4-state Potts chain, with J₁, J₂, J₃ and J₄

Each site of an infinite chain has a colour s, which is a, b, c or d. The energy is the sum over i of w = J₁δ(sᵢ₋₁, sᵢ) + J₂δ(sᵢ₋₂, sᵢ) + J₃δ(sᵢ₋₃, sᵢ) + J₄δ(sᵢ₋₄, sᵢ). Bound the least energy per site, E₀, over all sequences, for (J₁, J₂, J₃, J₄) = (−2, 1, 2, −1), (3, −6, −1, 5), (−1, −1, −1, 2) and (4, 3, 3, 5).

The colours are equivalent, so after each step they are renamed in order of first appearance in the state. A sequence is a walk v → v′ on 15 states, the last four symbols, and w(x) is the cost of appending x. For any function u, u(v′) − u(v) telescopes, so E₀ ≥ min [w + u(v′) − u(v)] over all steps. Any cycle's mean cost is an upper bound, and the best u reaches the minimum mean cycle.

For (−2, 1, 2, −1), no step is cheaper than appending a to abba, so E₀ ≥ −2 − 1 = −3. Let fₖ(v) = min [w + fₖ₋₁(v′)], with f₀ = 0, be the least cost of k steps from v.

v | w(a) | w(b) | w(c) | w(d) | f₁ | f₂ | f₃ | f₄
aaaa | 0 | 0 | 0 | 0 | 0 | −2 | −3 | −4
aaab | 2 | −2 | 0 | 0 | −2 | −3 | −4 | −6
aaba | −1 | 1 | 0 | 0 | −1 | −3 | −4 | −6
aabb | 1 | −1 | 0 | 0 | −1 | −2 | −4 | −5
aabc | 1 | 1 | −2 | 0 | −2 | −3 | −5 | −6
abaa | −2 | 2 | 0 | 0 | −2 | −3 | −5 | −6
abab | 0 | 0 | 0 | 0 | 0 | −2 | −3 | −5
abac | 0 | 2 | −2 | 0 | −2 | −3 | −5 | −6
abba | −3 | 3 | 0 | 0 | −3 | −4 | −5 | −7
abbb | −1 | 1 | 0 | 0 | −1 | −3 | −4 | −5
abbc | −1 | 3 | −2 | 0 | −2 | −3 | −4 | −6
abca | −3 | 2 | 1 | 0 | −3 | −4 | −6 | −7
abcb | −1 | 0 | 1 | 0 | −1 | −3 | −4 | −6
abcc | −1 | 2 | −1 | 0 | −1 | −3 | −4 | −5
abcd | −1 | 2 | 1 | −2 | −2 | −3 | −5 | −6

Cutting the walk into free pieces of k steps gives E₀ ≥ min fₖ/k = −3, −2, −2, −7/4. Karp's algorithm finds the cycle (aabccabbc), which gives E₀ ≤ −4/3, leaving gaps of 50%, 20%, 20%, 13%. Gaps are relative to the full range of the energy per site, from the minimum to the maximum mean cycle, 10/3. Take u = min [fₖ + (4/3)k] over k = 0 to 4. Then no excess Δ = w + u(v′) − u(v) + 4/3 is negative:

v | u | Δ(a) | Δ(b) | Δ(c) | Δ(d)
aaaa | 0 | 4/3 | 2/3 | 2/3 | 2/3
aaab | −2/3 | 10/3 | 0 | 1 | 1
aaba | −2/3 | 0 | 3 | 1 | 1
aabb | 0 | 2/3 | 0 | 2/3 | 2/3
aabc | −1 | 4/3 | 8/3 | 0 | 4/3
abaa | −1 | 0 | 8/3 | 5/3 | 5/3
abab | 0 | 4/3 | 1/3 | 1/3 | 1/3
abac | −1 | 5/3 | 7/3 | 0 | 4/3
abba | −5/3 | 0 | 16/3 | 2 | 2
abbb | −1/3 | 0 | 8/3 | 1 | 1
abbc | −2/3 | 0 | 13/3 | 0 | 1
abca | −2 | 0 | 10/3 | 11/3 | 7/3
abcb | −2/3 | 0 | 1 | 3 | 1
abcc | −1/3 | 0 | 2 | 1/3 | 1
abcd | −1 | 1/3 | 7/3 | 8/3 | 0

Δ vanishes along abcc → abbc → aabc → abcc, which repeats (aabccabbc), so E₀ = (J₁ + 2J₄)/3 = −4/3. The only other such cycle, (aaabbb), shares no state with it, so there is no residual entropy. Now vary J₄ alone. As E₀ is concave, certificates at the crossings and limits (not shown) prove the whole table.

a ground state | E₀ | range
(abcd) | J₄ | J₄ ≤ −2
(aabccabbc) | (2J₄ − 2)/3 | −2 ≤ J₄ ≤ −1
(aaabbb) | (J₄ − 3)/3 | −1 ≤ J₄ ≤ 0
(aabbcc) | −1 | J₄ ≥ 0

For (3, −6, −1, 5), no step is cheaper than appending b to abba, so E₀ ≥ −6 − 1 = −7.

v | w(a) | w(b) | w(c) | w(d) | f₁ | f₂ | f₃ | f₄
aaaa | 1 | 0 | 0 | 0 | 0 | −2 | −8 | −12
aaab | −2 | 3 | 0 | 0 | −2 | −8 | −12 | −13
aaba | 7 | −6 | 0 | 0 | −6 | −7 | −8 | −13
aabb | 4 | −3 | 0 | 0 | −3 | −7 | −13 | −14
aabc | 4 | −6 | 3 | 0 | −6 | −12 | −13 | −14
abaa | 2 | −1 | 0 | 0 | −1 | −8 | −14 | −15
abab | −1 | 2 | 0 | 0 | −1 | −2 | −7 | −13
abac | −1 | −1 | 3 | 0 | −1 | −7 | −13 | −14
abba | 8 | −7 | 0 | 0 | −7 | −13 | −14 | −15
abbb | 5 | −4 | 0 | 0 | −4 | −4 | −8 | −12
abbc | 5 | −7 | 3 | 0 | −7 | −13 | −14 | −15
abca | 8 | −1 | −6 | 0 | −6 | −12 | −13 | −14
abcb | 5 | 2 | −6 | 0 | −6 | −7 | −8 | −13
abcc | 5 | −1 | −3 | 0 | −3 | −8 | −14 | −15
abcd | 5 | −1 | −6 | 3 | −6 | −12 | −13 | −14

So E₀ ≥ min fₖ/k = −7, −13/2, −14/3, −15/4. Karp's algorithm finds the cycle (ababcacabcbc), which gives E₀ ≤ −13/4, leaving gaps of 41%, 35%, 15%, 5.4%. Gaps are relative to the full range, 37/4. Take u = min [fₖ + (13/4)k] over k = 0 to 4. Then no excess Δ = w + u(v′) − u(v) + 13/4 is negative:

v | u | Δ(a) | Δ(b) | Δ(c) | Δ(d)
aaaa | 0 | 17/4 | 1 | 1 | 1
aaab | −9/4 | 3/4 | 21/4 | 0 | 0
aaba | −11/4 | 35/4 | 0 | 11/4 | 11/4
aabb | −13/4 | 4 | 11/4 | 0 | 0
aabc | −11/2 | 29/4 | 0 | 15/2 | 13/4
abaa | −17/4 | 35/4 | 0 | 1 | 1
abab | 0 | 9/4 | 1 | 0 | 0
abac | −13/4 | 11/4 | 0 | 21/4 | 1
abba | −13/2 | 29/2 | 0 | 17/4 | 17/4
abbb | −3/4 | 27/4 | 0 | 7/4 | 7/4
abbc | −13/2 | 37/4 | 0 | 19/2 | 17/4
abca | −11/2 | 25/2 | 9/4 | 0 | 13/4
abcb | −11/4 | 31/4 | 15/4 | 0 | 11/4
abcc | −17/4 | 6 | 0 | 15/4 | 1
abcd | −11/2 | 33/4 | 9/4 | 0 | 15/2

Δ vanishes along abac → abca → abcb → abab → abac, which repeats (ababcacabcbc), so E₀ = (2J₂ + J₃)/4 = −13/4. In all, 5 steps on 4 states lie on such cycles. The largest eigenvalue of their adjacency matrix is the root 1.1892 of x⁴ − 2, whose logarithm, 0.173, is the residual entropy per site. Now vary J₃ alone.

a ground state | E₀ | range
(abc) | J₃ | J₃ ≤ −9
(aababbab) | (3J₃ − 9)/4 | −9 ≤ J₃ ≤ −3/2
(ababcacabcbc) | (J₃ − 12)/4 | −3/2 ≤ J₃ ≤ 0
(ababcdcd) | −3 | J₃ ≥ 0

For (−1, −1, −1, 2), no step is cheaper than appending b to abbb, so E₀ ≥ −1 − 1 − 1 = −3.

v | w(a) | w(b) | w(c) | w(d) | f₁ | f₂ | f₃ | f₄
aaaa | −1 | 0 | 0 | 0 | −1 | −2 | −3 | −6
aaab | 0 | −1 | 0 | 0 | −1 | −3 | −6 | −7
aaba | 0 | −1 | 0 | 0 | −1 | −3 | −4 | −6
aabb | 1 | −2 | 0 | 0 | −2 | −5 | −6 | −7
aabc | 1 | −1 | −1 | 0 | −1 | −3 | −6 | −7
abaa | 0 | −1 | 0 | 0 | −1 | −3 | −4 | −6
abab | 1 | −2 | 0 | 0 | −2 | −3 | −5 | −6
abac | 1 | −1 | −1 | 0 | −1 | −3 | −6 | −7
abba | 1 | −2 | 0 | 0 | −2 | −3 | −5 | −6
abbb | 2 | −3 | 0 | 0 | −3 | −4 | −5 | −6
abbc | 2 | −2 | −1 | 0 | −2 | −3 | −6 | −7
abca | 1 | −1 | −1 | 0 | −1 | −3 | −4 | −6
abcb | 2 | −2 | −1 | 0 | −2 | −3 | −5 | −6
abcc | 2 | −1 | −2 | 0 | −2 | −5 | −6 | −7
abcd | 2 | −1 | −1 | −1 | −1 | −3 | −6 | −7

So E₀ ≥ min fₖ/k = −3, −5/2, −2, −7/4. Karp's algorithm finds the cycle (aaaabbbb), which gives E₀ ≤ −3/2, leaving gaps of 43%, 29%, 14%, 7.1%. Gaps are relative to the full range, 7/2. Take u = min [fₖ + (3/2)k] over k = 0 to 4. Then no excess Δ = w + u(v′) − u(v) + 3/2 is negative:

v | u | Δ(a) | Δ(b) | Δ(c) | Δ(d)
aaaa | 0 | 1/2 | 0 | 0 | 0
aaab | −3/2 | 3 | 0 | 3/2 | 3/2
aaba | 0 | 3/2 | 0 | 0 | 0
aabb | −2 | 4 | 0 | 2 | 2
aabc | −3/2 | 4 | 3/2 | 0 | 3/2
abaa | 0 | 0 | 0 | 0 | 0
abab | −1/2 | 5/2 | 0 | 1/2 | 1/2
abac | −3/2 | 7/2 | 2 | 0 | 3/2
abba | −1/2 | 1 | 0 | 1/2 | 1/2
abbb | −3/2 | 7/2 | 0 | 3/2 | 3/2
abbc | −3/2 | 7/2 | 1 | 0 | 3/2
abca | 0 | 1/2 | 1/2 | 0 | 0
abcb | −1/2 | 5/2 | 0 | 1/2 | 1/2
abcc | −2 | 4 | 2 | 0 | 2
abcd | −3/2 | 7/2 | 2 | 3/2 | 0

Δ vanishes along aaab → aabb → abbb → aaaa → aaab, which repeats (aaaabbbb), so E₀ = (3J₁ + 2J₂ + J₃)/4 = −3/2. Other cycles, such as (aababbab), have no excess either. In all, 10 steps on 8 states lie on such cycles. The largest eigenvalue of their adjacency matrix is the root 1.3161 of x⁴ − 3, whose logarithm, 0.275, is the residual entropy per site. Now vary J₃ alone.

a ground state | E₀ | range
(a) | J₃ | J₃ ≤ −3
(aababbab) | (3J₃ − 3)/4 | −3 ≤ J₃ ≤ −1
(aaaabbbb) | (J₃ − 5)/4 | −1 ≤ J₃ ≤ 1
(aaabbbccc) | −1 | J₃ ≥ 1

For (4, 3, 3, 5), no step is cheaper than appending b to aaaa, so E₀ ≥ 0.

v | w(a) | w(b) | w(c) | w(d) | f₁ | f₂ | f₃ | f₄
aaaa | 15 | 0 | 0 | 0 | 0 | 0 | 0 | 3
aaab | 11 | 4 | 0 | 0 | 0 | 0 | 3 | 3
aaba | 12 | 3 | 0 | 0 | 0 | 0 | 3 | 3
aabb | 8 | 7 | 0 | 0 | 0 | 0 | 0 | 3
aabc | 8 | 3 | 4 | 0 | 0 | 3 | 3 | 3
abaa | 12 | 3 | 0 | 0 | 0 | 0 | 0 | 3
abab | 8 | 7 | 0 | 0 | 0 | 0 | 3 | 3
abac | 8 | 3 | 4 | 0 | 0 | 3 | 3 | 3
abba | 9 | 6 | 0 | 0 | 0 | 0 | 3 | 3
abbb | 5 | 10 | 0 | 0 | 0 | 0 | 0 | 3
abbc | 5 | 6 | 4 | 0 | 0 | 0 | 3 | 3
abca | 9 | 3 | 3 | 0 | 0 | 3 | 3 | 3
abcb | 5 | 7 | 3 | 0 | 0 | 0 | 3 | 3
abcc | 5 | 3 | 7 | 0 | 0 | 0 | 0 | 3
abcd | 5 | 3 | 3 | 4 | 3 | 3 | 3 | 4

So E₀ ≥ min fₖ/k = 0, 0, 0, 3/4. Karp's algorithm finds the cycle (abacdcbabdcd), which gives E₀ ≤ 1, leaving gaps of 7.1%, 7.1%, 7.1%, 1.8%. Gaps are relative to the full range, 14. Take u = min [fₖ − k] over k = 0 to 4. Then no excess Δ = w + u(v′) − u(v) − 1 is negative:

v | u | Δ(a) | Δ(b) | Δ(c) | Δ(d)
aaaa | −3 | 14 | 0 | 0 | 0
aaab | −2 | 10 | 2 | 0 | 0
aaba | −2 | 10 | 2 | 0 | 0
aabb | −3 | 8 | 6 | 0 | 0
aabc | −1 | 7 | 1 | 1 | 0
abaa | −3 | 11 | 3 | 0 | 0
abab | −2 | 7 | 5 | 0 | 0
abac | −1 | 6 | 2 | 1 | 0
abba | −2 | 7 | 5 | 0 | 0
abbb | −3 | 5 | 9 | 0 | 0
abbc | −2 | 5 | 5 | 2 | 0
abca | −1 | 6 | 2 | 1 | 0
abcb | −2 | 5 | 5 | 2 | 0
abcc | −3 | 5 | 3 | 6 | 0
abcd | 0 | 4 | 1 | 0 | 0

Δ vanishes along abcd → abcb → abac → abcd, which repeats (abacdcbabdcd), so E₀ = J₂/3 = 1. Other cycles, such as (aabcddabccdabbcd), have no excess either. In all, 7 steps on 6 states lie on such cycles. The largest eigenvalue of their adjacency matrix is the root 1.2207 of x⁴ − x − 1, whose logarithm, 0.199, is the residual entropy per site. Now vary J₂ alone.

a ground state | E₀ | range
(ab) | 5 + J₂ | J₂ ≤ −10
(ababcdcd) | J₂/2 | −10 ≤ J₂ ≤ 0
(abacdcbabdcd) | J₂/3 | 0 ≤ J₂ ≤ 3
(aabcddabccdabbcd) | 1 | J₂ ≥ 3